Positive kernels for the spin-1 chain with Ising couplings (1/3)^(r − 1), short-range XX bonds and single-ion anisotropy

Each site n ∈ ℤ has a spin Sₙ of length 1 (ħ = 1), and

H = Σₙ Σᵣ J(r) SᶻₙSᶻₙ₊ᵣ + Σₙ [2 (SˣₙSˣₙ₊₁ + SʸₙSʸₙ₊₁) + (Sᶻₙ)²],

with J(r) = (1/3)^(r − 1) for every r ≥ 1. Bound the ground-state energy per site, e, with no cut-off on the range.

Bounds are rounded outwards (lower ones down, upper ones up), and each term of a lower bound is rounded down. Gaps and percentages come from the printed numbers.

For a block of ℓ adjacent spins with total spin T, let Q(ℓ) = (Tᶻ)² ≥ 0. Summed over positions, it holds each pair at distance r < ℓ with weight 2(ℓ − r), and each (Sᶻₙ)² with weight ℓ. Since J = 1, 1/3, 1/9, 1/27, 1/81, 1/243, … is convex, the numbers a(ℓ) = [J(ℓ − 1) − 2J(ℓ) + J(ℓ + 1)]/2 are positive: a(4) = 2/81, a(5) = 2/243, a(6) = 2/729, a(7) = 2/2187, …. Per site, the sum of a(ℓ)Q(ℓ) over ℓ ≥ 4 is ½G(0) (Sᶻₙ)² + Σᵣ G(r) SᶻₙSᶻₙ₊ᵣ, where G equals J for r ≥ 3 and continues inwards along a straight line, G(2) = 5/27, G(1) = 7/27 and G(0) = 1/3. G is called a positive kernel because this operator is nonnegative.

Taking that operator out of H leaves J − G = 20/27 at r = 1 and 4/27 at r = 2, the short-range terms, and the self-energy −(1/6) (Sᶻₙ)². This is the sum of the translates of

K = (10/27) (Sᶻ₁Sᶻ₂ + Sᶻ₂Sᶻ₃) + (4/27) Sᶻ₁Sᶻ₃ + Sˣ₁Sˣ₂ + Sʸ₁Sʸ₂ + Sˣ₂Sˣ₃ + Sʸ₂Sʸ₃ + (5/18) [(Sᶻ₁)² + (Sᶻ₂)² + (Sᶻ₃)²],

and so at least K's lowest level per site. The sectors of K begin at −2.2964 for total Sᶻ = 0 (7 states), −1.931 for ±1 (6), −0.604 for ±2 (3) and 31/18 ≈ 1.722 for ±3 (1). So e ≥ −2.2964.

A matrix-product state of bond dimension 24, with blocks of over 49 spins bounded piecewise by Cauchy–Schwarz, gives e ≤ −1.953. It has ⟨Q(4)⟩ = 0.63, ⟨Q(5)⟩ = 0.67, ⟨Q(6)⟩ = 0.69, ⟨Q(7)⟩ = 0.72 and ⟨Q(12)⟩ = 0.80. Its Σ a(ℓ)⟨Q(ℓ)⟩ over 4 ≤ ℓ ≤ 49 is 0.024, which is 7% of the gap from −1.953 down to −2.2964.

Using only blocks with ℓ ≥ 6 gives G(0), …, G(4) ≈ 0.053498, 0.0453, 0.0370, 0.0288, 0.02058, so J − G ≈ 0.9547, 0.2963, 0.0823, 0.0165. Sharing each remaining term unevenly among its copies on five spins gives

K = −0.1 Sᶻ₁Sᶻ₂ + 0.6 Sᶻ₂Sᶻ₃ + 0.5547 Sᶻ₃Sᶻ₄ − 0.1 Sᶻ₄Sᶻ₅ − 0.1 Sᶻ₁Sᶻ₃ + 0.4963 Sᶻ₂Sᶻ₄ − 0.1 Sᶻ₃Sᶻ₅ + 0.04115 Sᶻ₁Sᶻ₄ + 0.04115 Sᶻ₂Sᶻ₅ + 0.0165 Sᶻ₁Sᶻ₅ + 0.5 (Sˣ₁Sˣ₂ + Sʸ₁Sʸ₂) + 0.5 (Sˣ₂Sˣ₃ + Sʸ₂Sʸ₃) + 0.5 (Sˣ₃Sˣ₄ + Sʸ₃Sʸ₄) + 0.5 (Sˣ₄Sˣ₅ + Sʸ₄Sʸ₅) − 0.1 (Sᶻ₁)² + 0.4 (Sᶻ₂)² + 0.3733 (Sᶻ₃)² + 0.4 (Sᶻ₄)² − 0.1 (Sᶻ₅)².

The lowest sectors of K begin at −2.05793 for total Sᶻ = 0, −2.000 for ±1, −1.772 for ±2 and −1.137 for ±3. So e ≥ −2.0580 − 0.0002 (rounding of the couplings) = −2.0582.

Below, couplings that fit in a cluster are bounded by minimizing over density matrices with equal left and right marginals. The longer ones are each set to their least value, −J(r), or absorbed in a kernel that equals J at those distances. It is the straight line, or an optimized one that may hold any squares of weighted sums of 25 adjacent spins. A gap is the distance to −1.953 as a fraction of that bound's depth below the infinite-temperature energy of 2/3.

spins | ΣJ beyond the cluster | bond by bond | gap | straight line | gap | optimized | gap | its time
3 | 0.17 | −2.448 | 19% | −2.257 | 12% | −2.242 | 11% | 0.1 s
4 | 0.056 | −2.187 | 8.9% | −2.123 | 6.5% | −2.118 | 6.3% | 0.2 s
5 | 0.019 | −2.079 | 4.8% | −2.058 | 4.0% | −2.056 | 3.9% | 0.4 s

Altogether −2.056 ≤ e ≤ −1.953. The lower bound comes from the table's optimized entry for five spins, by a separate certificate that is not printed. On five spins the optimized kernel leaves a gap of 0.103, 1.2 times smaller than the 0.126 from bounding far bonds one by one. The kernels there, and the uncertified means of SᶻₙSᶻₙ₊ᵣ, are:

r | J | straight-line G | optimized G | mean with the optimized G | in the trial state
0 | – | 0.053 | 0.100 | – | –
1 | 1.0 | 0.045 | 0.091 | −0.200 | −0.187
2 | 0.33 | 0.037 | 0.072 | −0.024 | −0.011
3 | 0.11 | 0.029 | 0.050 | −0.024 | −0.009
4 | 0.037 | 0.021 | 0.029 | −0.200 | −0.004